A sum of squares for the XY model in a field on an infinite comb

Each site has a spin ½ with Pauli matrices X, Y, Z, and a string is a product of these. H is the sum of h over all shifts of the site numbers by multiples of 2. Enclose the ground-state energy per cell, e₀, for
  (a) h = X₁X₂ + X₁X₃ + 2Y₁Y₂ + 2Y₁Y₃ − Z₁ − 2Z₂
  (b) h = X₁X₂ + X₁X₃ − Y₁Y₂ − Y₁Y₃ − 2Z₁ − 2Z₂
  (c) h = X₁X₂ + 2X₁X₃ + Y₁Y₂ + 3Y₁Y₃ − X₁ − X₂

Bounds are rounded outwards (lower ones down, upper ones up). Unless stated otherwise, percentages come from the rounded numbers as printed.

(a) Giving each term its own lowest eigenvalue, e₀ ≥ −9. The aim is to write the energy as a constant plus squares A†A, whose means cannot be negative. H is unchanged by shifts. Average the ground state over them, and write ≃ between operators that then have equal means. In A†A, two strings with real coefficients leave a cross term only if they commute, and a relative factor i reverses that. Take
  A₁ = 4Y₃Y₄ + 10Z₃ + 3iX₁Y₃ − 10iX₃Y₅ − 3X₁X₄
    A₁†A₁ = 234 − 80Z₃Y₄Y₅ + 60X₁X₃ + 200Y₃Y₅ − 60X₁Z₃X₄ ≃ 234 − 80Z₁Y₂Y₃ + 60X₁X₃ + 200Y₁Y₃ − 60X₁Z₃X₄
  A₂ = 3 + X₁X₃ + 4Y₃Y₄ − 2Z₃ − 3iY₃X₄ + iX₃Y₅
    A₂†A₂ = 40 + 6X₁X₃ + 24Y₃Y₄ − 12Z₃ + 6X₁Z₃X₄ − 24Z₄ + 8Z₃Y₄Y₅ + 12X₃X₄ + 4Y₃Y₅ ≃ 40 + 6X₁X₃ + 24Y₁Y₂ − 12Z₁ + 6X₁Z₃X₄ − 24Z₂ + 8Z₁Y₂Y₃ + 12X₁X₂ + 4Y₁Y₃
Let W = A₁†A₁ + 10A₂†A₂, and compare it with the energy term by term:
operator | coefficient in W | in 120h
X₁X₂ | 10·12 = 120 | 120
X₁X₃ | 60 + 10·6 = 120 | 120
Y₁Y₂ | 10·24 = 240 | 240
Y₁Y₃ | 200 + 10·4 = 240 | 240
Z₁ | 10·(−12) = −120 | −120
Z₂ | 10·(−24) = −240 | −240
Z₁Y₂Y₃ | −80 + 10·8 = 0 | 0
X₁Z₃X₄ | −60 + 10·6 = 0 | 0
1 | 234 + 10·40 = 634 | 0
So 120h ≃ W − 634. As ⟨W⟩ ≥ 0, e₀ ≥ −317/60 ≥ −5.2834.

For an upper bound, start from the uniform mixture with Z₂ = 1, Y₁Y₃ = −1, repeated every two sites. With c = cos θ and s = sin θ, U = exp(iθG/2) has U†PU = cP + i·sPG if P anticommutes with G. Apply U, with all its repeats, in turn for
  G = Y₁X₂, c₁ = 21/29, s₁ = −20/29
  G = X₁Y₂, c₂ = 40/41, s₂ = 9/41
Only products of the fixed strings have nonzero means in the starting state, so ⟨X₁X₂⟩ = −c₁s₂ = −189/1189, ⟨X₁X₃⟩ = 0, ⟨Y₁Y₂⟩ = s₁c₂ = −800/1189, ⟨Y₁Y₃⟩ = −c₂² = −1600/1681, ⟨Z₁⟩ = −s₁s₂ = 180/1189, ⟨Z₂⟩ = c₁c₂ = 840/1189. This gives ⟨h⟩ = −189/1189 + 2·(−800/1189) + 2·(−1600/1681) − 180/1189 − 2·(840/1189) ≤ −4.9725.

Hence −5.2834 ≤ e₀ ≤ −4.9725, a gap of 6.3% of the trial energy's depth below the spectrum's mean (at 0). A ring of 12 sites gives −5.059 (uncertified). Of the unrounded lower bound's slack in that ring, in shares rounded to add up, the squares in turn hold 72%, 28%.

(b) Term by term, e₀ ≥ −8. Average as before. Take
  A₁ = 2 − 2Z₁ − 2Z₂ − iY₁X₂ − iX₁Y₂ + 2Z₁Z₂
    A₁†A₁ = 18 − 16Z₁ − 16Z₂ + 18Z₁Z₂ + 8X₁X₂ − 8Y₁Y₂
  A₂ = 10 − 4Y₁Y₃ + 4X₃X₅ − 9Z₃Z₄
    A₂² = 213 − 80Y₁Y₃ + 80X₃X₅ − 180Z₃Z₄ ≃ 213 − 80Y₁Y₃ + 80X₁X₃ − 180Z₁Z₂
Let W = 10A₁†A₁ + A₂²:
operator | in W | in 80h
X₁X₂ | 10·8 = 80 | 80
X₁X₃ | 80 | 80
Y₁Y₂ | 10·(−8) = −80 | −80
Y₁Y₃ | −80 | −80
Z₁ | 10·(−16) = −160 | −160
Z₂ | 10·(−16) = −160 | −160
Z₁Z₂ | 10·18 − 180 = 0 | 0
1 | 10·18 + 213 = 393 | 0
So 80h ≃ W − 393. Thus e₀ ≥ −4.9125.

For an upper bound, take the state (unnormalized, with Z = 1 on ↑), repeated every two sites:
  4|↑↑⟩ − |↓↓⟩ on sites 1 and 2, with ⟨X₁⟩ = ⟨Y₁⟩ = 0, ⟨Z₁⟩ = ⟨Z₂⟩ = 15/17, ⟨X₁X₂⟩ = −8/17, ⟨Y₁Y₂⟩ = 8/17
A term's mean is the product of its parts' means in the blocks. This gives ⟨h⟩ = −8/17 − 8/17 − 2·(15/17) − 2·(15/17) = −76/17 ≤ −4.4705.

Hence −4.9125 ≤ e₀ ≤ −4.4705, a gap of 9.9% of the trial energy's depth below the spectrum's mean (at 0). A ring of 12 sites gives −4.837. The squares hold 37%, 63%.

(c) Term by term, e₀ ≥ −9. Average as before. Take
  A₁ = 5 + 3X₁X₃ + Y₃Y₄ + 4Y₃Y₅ + Z₃Z₄
    A₁² = 52 + 30X₁X₃ + 10Y₃Y₄ + 40Y₃Y₅ + 10Z₃Z₄ + 8Y₄Y₅ − 2X₃X₄ ≃ 52 + 30X₁X₃ + 10Y₁Y₂ + 40Y₁Y₃ + 10Z₁Z₂ + 8Y₂Y₃ − 2X₁X₂
  A₂ = 6 − 4Y₁Y₂ + 12Y₁Y₃ + 2X₂ − 5iY₁Z₃X₅
    A₂†A₂ = 225 − 48Y₁Y₂ + 144Y₁Y₃ + 24X₂ − 96Y₂Y₃ + 48Y₁X₂Y₃ + 120X₃X₅ ≃ 225 − 48Y₁Y₂ + 144Y₁Y₃ + 24X₂ − 96Y₂Y₃ + 48Y₁X₂Y₃ + 120X₁X₃
  A₃ = 8 + 6X₁X₂ + 5Y₁Y₂ − 3X₁ − 6X₂ + 4iZ₁X₂Y₃
    A₃†A₃ = 186 + 132X₁X₂ + 80Y₁Y₂ − 120X₁ − 132X₂ − 60Z₁Z₂ + 48Y₁Y₃ − 24Y₁X₂Y₃
Let W = 12A₁² + A₂†A₂ + 2A₃†A₃:
operator | in W | in 240h
X₁X₂ | 12·(−2) + 2·132 = 240 | 240
X₁X₃ | 12·30 + 120 = 480 | 480
Y₁Y₂ | 12·10 − 48 + 2·80 = 232 | 240
Y₁Y₃ | 12·40 + 144 + 2·48 = 720 | 720
X₁ | 2·(−120) = −240 | −240
X₂ | 24 + 2·(−132) = −240 | −240
Z₁Z₂ | 12·10 + 2·(−60) = 0 | 0
Y₂Y₃ | 12·8 − 96 = 0 | 0
Y₁X₂Y₃ | 48 + 2·(−24) = 0 | 0
1 | 12·52 + 225 + 2·186 = 1221 | 0
So 240h ≃ W − 1221 + 8Y₁Y₂. As ⟨W⟩ ≥ 0 and no string's mean exceeds 1 in size, e₀ ≥ (−1221 − 8)/240 = −1229/240 ≥ −5.1209.

For an upper bound, take these blocks side by side, repeated every four sites:
  3|↑⟩ + (2 − 2i)|↓⟩ on site 2, with ⟨X₂⟩ = 12/17, ⟨Y₂⟩ = −12/17
  3i|↑↑⟩ − 4|↑↓⟩ + 4|↓↑⟩ + 3i|↓↓⟩ on sites 3 and 5, with ⟨X₃⟩ = ⟨X₅⟩ = 0, ⟨Y₃⟩ = −24/25, ⟨Y₅⟩ = 24/25, ⟨X₃X₅⟩ = −7/25, ⟨Y₃Y₅⟩ = −1
  3|↑⟩ + (2 + 2i)|↓⟩ on site 4, with ⟨X₄⟩ = ⟨Y₄⟩ = 12/17
The terms of h and of its shift by 2 give e₀ ≤ [(24/25)·(−12/17) + 3·(24/25)·(−24/25) − 12/17 + 2·(−7/25) + (−24/25)·(12/17) + 3·(−1) − 12/17]/2 ≤ −4.5459.

Hence −5.1209 ≤ e₀ ≤ −4.5459, a gap of 13% of the trial energy's depth below the spectrum's mean (at 0). A ring of 12 sites gives −4.749. The squares hold 62%, 17%, 18%, and the leftover terms 3%.